Two electrons in B₂H₂¹⁰⁺, with neighbouring nuclei 0.4 bohr apart

Nuclei of charges 5, 1, 5 and 1 are fixed in order round a square of side 0.4 bohr. In atomic units and in the continuum, an electron has h = −∇²/2 − Σ Zₖ/rₖ. Bound the lowest level E of H = h₁ + h₂ + 1/r₁₂.

Final and intermediate bounds are rounded outwards (lower ones down, upper ones up). Gaps come from the printed bounds.

1. The united atom. Sharing the kinetic energy and the repulsion as 5/12, 1/12, 5/12, 1/12 makes H an average of ions of charge 12. Their bare ground state has ⟨r₁₂⟩ = 35/192, so Bazley's projection gives E ≥ −144 + min(192/35, 54) = −4848/35 ≥ −138.52.

2. The two lowest levels e₁ and e₂ of h. With K = (κ² − ∇²)/2, each 1/rₖ is K/κ on e^(−κrₖ) and at most K/(2κ) on its K-orthogonal complement (Coulomb Sturmians). In K's inner product their normalized overlap is S = (1 + κd)e^(−κd) at distance d. So h's nth level is at least −κ²/2 if Σ Zₖ + λₙ ≤ 2κ, where λₙ is the nth largest eigenvalue of SₖₗZₗ.
At κ = 8.66, S is at most 0.1398 (d = 0.4) and 0.0440 (d = 0.4√2), and λ₁ is at most the largest row sum with the weights 1, 0.33, 1, 0.33:
nuclei 1 and 3: 5 + 0.66·0.1398 + 5·0.0440 ≤ 5.313
nuclei 2 and 4: 1 + (10·0.1398 + 0.33·0.0440)/0.33 ≤ 5.281
As 12 + 5.313 ≤ 2·8.66, e₁ ≥ −8.66²/2 ≥ −37.50.
At κ = 8.38, S, rounded up by less than 0.001, is 0.153 and 0.051, and by interlacing λ₂ is at most the largest absolute row sum after subtracting 0.152 from every S:
nuclei 1 and 3: 5·0.848 + 2·0.001 + 5·0.102 = 4.752
nuclei 2 and 4: 0.848 + 10·0.001 + 0.102 = 0.96
As 12 + 4.752 ≤ 2·8.38, e₂ ≥ −35.12. Without repulsion, E ≥ −2·37.50 = −75.

3. Projecting on the unknown orbital. With Δ = e₂ − e₁, the dipole sum rule limits each coordinate's variance in h's ground state to 1/(2Δ), so ⟨r₁₂⟩ ≤ √(3/Δ) for two electrons in it. Bazley's bound 2e₁ + min(√(Δ/3), Δ) rises with both levels, so their lower bounds may stand in.
E ≥ −2·37.50 + min(√(2.38/3), 2.38) ≥ −74.11.

4. A trial state. Put both electrons in (1 + s)e^(−s) at the centre of charge, with s = 6r. Its kinetic energy is (3/14)·6², its self-repulsion is (5373/12544)·6, and its potential is 6·v(s), with v = 1/s − (1/s + 19/14 + 5s/7 + s²/7)e^(−2s).
Charge 12 at distance 0.4√(1/2): s ≤ 1.6971 and v ≥ 0.46940.
So E ≤ (3/7)·6² − 12·(12·0.46940) + (5373/12544)·6 ≤ −49.59.

Result: −74.11 ≤ E ≤ −49.59. Relative to the trial state's total binding, 49.59, the gaps are 179% (united atom), 51.2% (no repulsion) and 49.4% (sum rule). A Gaussian basis gives e₁ ≈ −28.90 and e₂ ≈ −21.89 (uncertified), with which step 3 would give −56.27.